Building a superpotential for the Cornell potential for charmonium, one function at a time

In the continuum in three dimensions, H = −0.625∇² + V(r), in GeV and GeV⁻¹, for two quarks of mass 1.6, with V(r) = −0.6/r + 0.2r. Bound the lowest level E with ℓ = 2 and with ℓ = 4 by factorizing H. Errors are relative to the kinetic energy.

Bounds are rounded outwards (lower ones down, upper ones up). Errors come from the printed numbers, unless stated otherwise.

For ℓ = 2 and any φ(r), let A = d/dr − 3/r + φ. On reduced radial functions H = 0.625A†A + L, where L = V + 0.625(φ′ + 6φ/r − φ²), so E ≥ inf L (Barta), as A†A ≥ 0. If the solution of Au = 0 has a finite norm and energy, it gives the upper bound ⟨L⟩. Maximizing inf L is a convex problem. Of 32 candidate terms, each step adds the one that does best and can be rounded and proved in interval arithmetic, with near ties going to the shorter formula. A few of the others, picked by rank, are compared with it, using unrounded and uncertified optima. The tables give each step's bounds, L at a few radii, and the time to round and prove the lower bound. Errors are measured from the middle of the node count's interval.

1. Alone, √(1 + r) leaves an error of 7.2%. Using a constant instead would make it 2.7 times as large, and using 1/(10 + r) instead would make it 3.9 times as large. With φ = 0.4√(1 + r), L = −0.6/r − 0.1 + 0.1r + 1.5√(1 + r)/r + 0.125/√(1 + r) ≥ 1.043, tightest at r ≈ 3.8. Here u = r³ exp(−4(1 + r)^(3/2)/15).
2. Adding r/√(100 + r²) removes 97% of the error. That gain would be 95% as large with r/(4 + r²), 78% with √(10 + r) and under 1% with 1/r. With φ = 0.203√(1 + r) + 1.1503r/√(100 + r²), L = −0.6/r − 0.025755625 + 0.174244375r + 0.76125√(1 + r)/r + 0.0634375/√(1 + r) − 0.291888625r√(1 + r)/√(100 + r²) + 5.0325625/√(100 + r²) − 0.82699380625r²/(100 + r²) − 0.7189375r²/(100 + r²)^(3/2) ≥ 1.07638, tightest at r ≈ 2.7 and 4.9. Here u = r³ exp(−203(1 + r)^(3/2)/1500 − 1.1503√(100 + r²)).
3. Adding e^(−0.1r) removes 61% of the error. That gain would be 96% as large with a constant, 23% with √r and under 1% with 1/r. With φ = 0.387√(1 + r) + 0.451r/√(100 + r²) − 0.2268e^(−0.1r), φ′ = 0.1935/√(1 + r) + 45.1/(100 + r²)^(3/2) + 0.02268e^(−0.1r) and L ≥ 1.07693, tightest at r ≈ 4.6.
4. Adding 1/√r removes 97% of the error. That gain would be 97% as large with √r. With φ = 0.527√(1 + r) − 0.0747r/√(100 + r²) − 0.42847e^(−0.1r) + 0.035594/√r, φ′ = 0.2635/√(1 + r) − 7.47/(100 + r²)^(3/2) + 0.042847e^(−0.1r) − 0.017797/r^(3/2) and L ≥ 1.0772673, tightest at r ≈ 1.8, 3.4 and 5.6.

A validated node count gives 1.077276517 < E < 1.077276518, with a kinetic energy near 0.473.
step | lower | error | upper | error | L(1) | L(2.7) | L(3.8) | L(5.1) | L(7) | time
1 | 1.043 | 7.2% | 1.0800 | 0.58% | 1.610 | 1.081 | 1.044 | 1.069 | 1.165 | 20 ms
2 | 1.07638 | 0.19% | 1.0772848 | 0.0018% | 1.1207 | 1.07639 | 1.07678 | 1.07645 | 1.08577 | 80 ms
3 | 1.07693 | 0.073% | 1.0772786 | 0.00044% | 1.08362 | 1.07699 | 1.07705 | 1.07705 | 1.08225 | 0.1 s
4 | 1.0772673 | 0.0019% | 1.0772765214 | 8.2×10⁻⁷% | 1.07854 | 1.0772727 | 1.0772687 | 1.0772696 | 1.0773384 | 0.3 s

Refitting without one term multiplies the final unrounded error by 170 (√(1 + r)), 5.3 (r/√(100 + r²)), 96 (e^(−0.1r)) and 35 (1/√r). At step 4 the dual optimum (uncertified), the lowest-energy distribution that these terms can't rule out, puts probabilities 0.085, 0.645 and 0.270 at r ≈ 1.75, 3.43 and 5.63. Its ⟨r⟩ ≈ 3.88 and ⟨V⟩ ≈ 0.605 compare with the true 3.88 and 0.604.

For ℓ = 4, L = V + 0.625(φ′ + 10φ/r − φ²).

1. Alone, √(1 + r) leaves an error of 4.9%. Using a constant instead would make it 2.7 times as large, and using 1/(20 + r) instead would make it 3.5 times as large. With φ = 0.39√(1 + r), L = −0.6/r − 0.0950625 + 0.1049375r + 2.4375√(1 + r)/r + 0.121875/√(1 + r) ≥ 1.55, tightest at r ≈ 5.4. Here u = r⁵ exp(−0.26(1 + r)^(3/2)).
2. Adding r/(400 + r²) removes 98% of the error. That gain would be 99% as large with r e^(−0.0025r²). With φ = 0.163√(1 + r) + 44.35r/(400 + r²), L = −0.6/r − 0.016605625 + 0.183394375r + 1.01875√(1 + r)/r + 0.0509375/√(1 + r) − 9.0363125r√(1 + r)/(400 + r²) + 304.90625/(400 + r²) − 1284.7640625r²/(400 + r²)² ≥ 1.57912, tightest at r ≈ 4.0 and 6.4. Here u = r⁵ (400 + r²)^(−22.175) exp(−163(1 + r)^(3/2)/1500).
3. Adding e^(−0.05r) removes 66% of the error. That gain would be 80% as large with 1/(20 + r). With φ = 0.383√(1 + r) + 17.54r/(400 + r²) − 0.2869e^(−0.05r), φ′ = 0.1915/√(1 + r) − 17.54(20 + r)(r − 20)/(400 + r²)² + 0.014345e^(−0.05r) and L ≥ 1.5796, tightest at r ≈ 4.0 and 6.4.

A validated node count gives 1.57984934 < E < 1.57984935, with a kinetic energy near 0.604.
step | lower | error | upper | error | L(3) | L(4.1) | L(5.4) | L(6.8) | L(9) | time
1 | 1.55 | 4.9% | 1.5824 | 0.42% | 1.706 | 1.585 | 1.551 | 1.575 | 1.678 | 20 ms
2 | 1.57912 | 0.12% | 1.5798581 | 0.0014% | 1.58202 | 1.57914 | 1.57944 | 1.57926 | 1.5908 | 60 ms
3 | 1.5796 | 0.041% | 1.5798506 | 0.00021% | 1.58039 | 1.57961 | 1.57971 | 1.57966 | 1.58406 | 0.1 s

At step 2 the dual optimum (uncertified), the lowest-energy distribution that these terms can't rule out, puts probabilities 0.40 and 0.60 at r ≈ 3.96 and 6.47. Its ⟨r⟩ ≈ 5.47 and ⟨V⟩ ≈ 0.977 compare with the true 5.46 and 0.976.

These factorizations alone put the excitation energy between 0.50232 and 0.50259.